Freezing one spin at a time: a lower bound for a Möbius ladder with 6 rungs in the Hubbard model

The 12 sites have one orbital each, and the 18 bonds are 1–2–…–12, 1–7, 1–12, 2–8, 3–9, 4–10, 5–11 and 6–12. The Hamiltonian is H = −t Σ hᵢⱼ + U Σ nᵢ↑nᵢ↓, where hᵢⱼ = Σσ (c†ᵢσ cⱼσ + h.c.) hops along a bond. Here t = −1 and U = 6, so energies are in units of |t|.

We bound E₀, the lowest energy of this finite lattice model with 12 electrons, from below using only 12×12 matrices.

Bounds are rounded outwards (lower ones down, upper ones up, after a tiny safety margin that can shift even round values), unless marked “about”. Percentages come from the printed numbers.

The one-electron levels are −2.732 (twice), −1 (three times), 0 (twice), 0.732 (twice), 2 (twice) and 3, so 12 free electrons leave an open shell, with two in the two orbitals at 0. Minimizing the one-body part and the interaction separately gives about −16.93. From above, the best determinant found, which breaks spin symmetry with |n↑ − n↓| up to 0.90, gives −4.969 and a Lanczos vector of spin 0 over 853,776 determinants gives E₀ ≤ −6.301, a correlation energy of 1.332.

Every multiplet has a state with six electrons of each spin. Write H = H↑ + H↓, where H↑ has the up spins' one-body terms and half of the interaction. The down electrons don't move in H↑ (a Falicov–Kimball model), so its minimum is found by freezing them on six sites, raising those by 3, and filling the lowest six levels. H↓ has the same minimum. There are 924 patterns, in 50 symmetry classes, and all were bounded in interval arithmetic in <0.01 s. These are the lowest eight and the highest two. A bond is cut if just one of its ends holds a frozen electron.

frozen on | equivalent patterns | bonds cut | moving electrons there | energy ≥
{1, 3, 5, 6, 8, 10} | 12 | 16 | 0.75 | −3.8350
{1, 3, 4, 6, 8, 10} | 24 | 14 | 0.78 | −3.5829
{1, 2, 4, 6, 7, 9} | 24 | 12 | 0.86 | −3.3803
{1, 2, 3, 5, 8, 10} | 24 | 12 | 0.83 | −3.3494
{1, 2, 4, 5, 7, 9} | 24 | 12 | 0.85 | −3.3209
{1, 2, 3, 5, 7, 10} | 24 | 12 | 0.82 | −3.3014
{1, 2, 4, 6, 8, 10} | 24 | 12 | 0.77 | −3.2640
{1, 2, 5, 6, 8, 10} | 24 | 12 | 0.77 | −3.2640
{1, 2, 3, 4, 7, 8} | 24 | 6 | 1.25 | −2.4613
{1, 2, 3, 4, 5, 6} | 12 | 8 | 0.70 | −2.3371

With {1, 3, 5, 6, 8, 10} frozen, the filled levels are −1.752, −1.614, −0.573, −0.286, −0.200 and 0.590, and the next is 2.363. No pattern cuts more than its 16 bonds. Before rounding, the filled levels add up to the table's first energy, so E₀ ≥ 2×(−3.8350) = −7.6700. That closes 87% of the distance from −16.93 to the upper bound and leaves 103% of the correlation energy. A term Σ wᵢ(nᵢ↑ − nᵢ↓) can be moved from one half to the other, but all sites are equivalent and the bound is concave in w, so that gains nothing. For other U and electron numbers N the same steps give:

U | N | a lowest pattern at w = 0 | bonds cut | E₀ ≥ | E₀ ≤ (determinant)
−4 | 12 | {1, 3, 5, 6, 8, 10} | 16 | −33.491 | −30.927
0.5 | 12 | {1, 2, 4, 5, 7, 10} | 10 | −15.617 | −15.469
2 | 12 | {1, 3, 5, 6, 8, 10} | 16 | −12.271 | −11.094
4 | 12 | {1, 3, 5, 6, 8, 10} | 16 | −9.491 | −6.926
8 | 12 | {1, 3, 5, 6, 8, 10} | 16 | −6.388 | −3.838
16 | 12 | {1, 3, 5, 6, 8, 10} | 16 | −3.713 | −1.978
6 | 6 | {1, 2, 5} | 7 | −11.410 | −9.499
6 | 8 | {1, 2, 5, 9} | 10 | −11.948 | −8.893
6 | 10 | {1, 2, 5, 6, 8} | 9 | −10.387 | −7.318
6 | 14 | {1, 2, 5, 6, 7, 8, 10} | 9 | 1.515 | 4.624
6 | 16 | {1, 2, 3, 4, 5, 6, 8, 9} | 8 | 11.997 | 14.885
6 | 18 | {1, 2, 3, 4, 5, 6, 7, 8, 9} | 5 | 24.024 | 26.088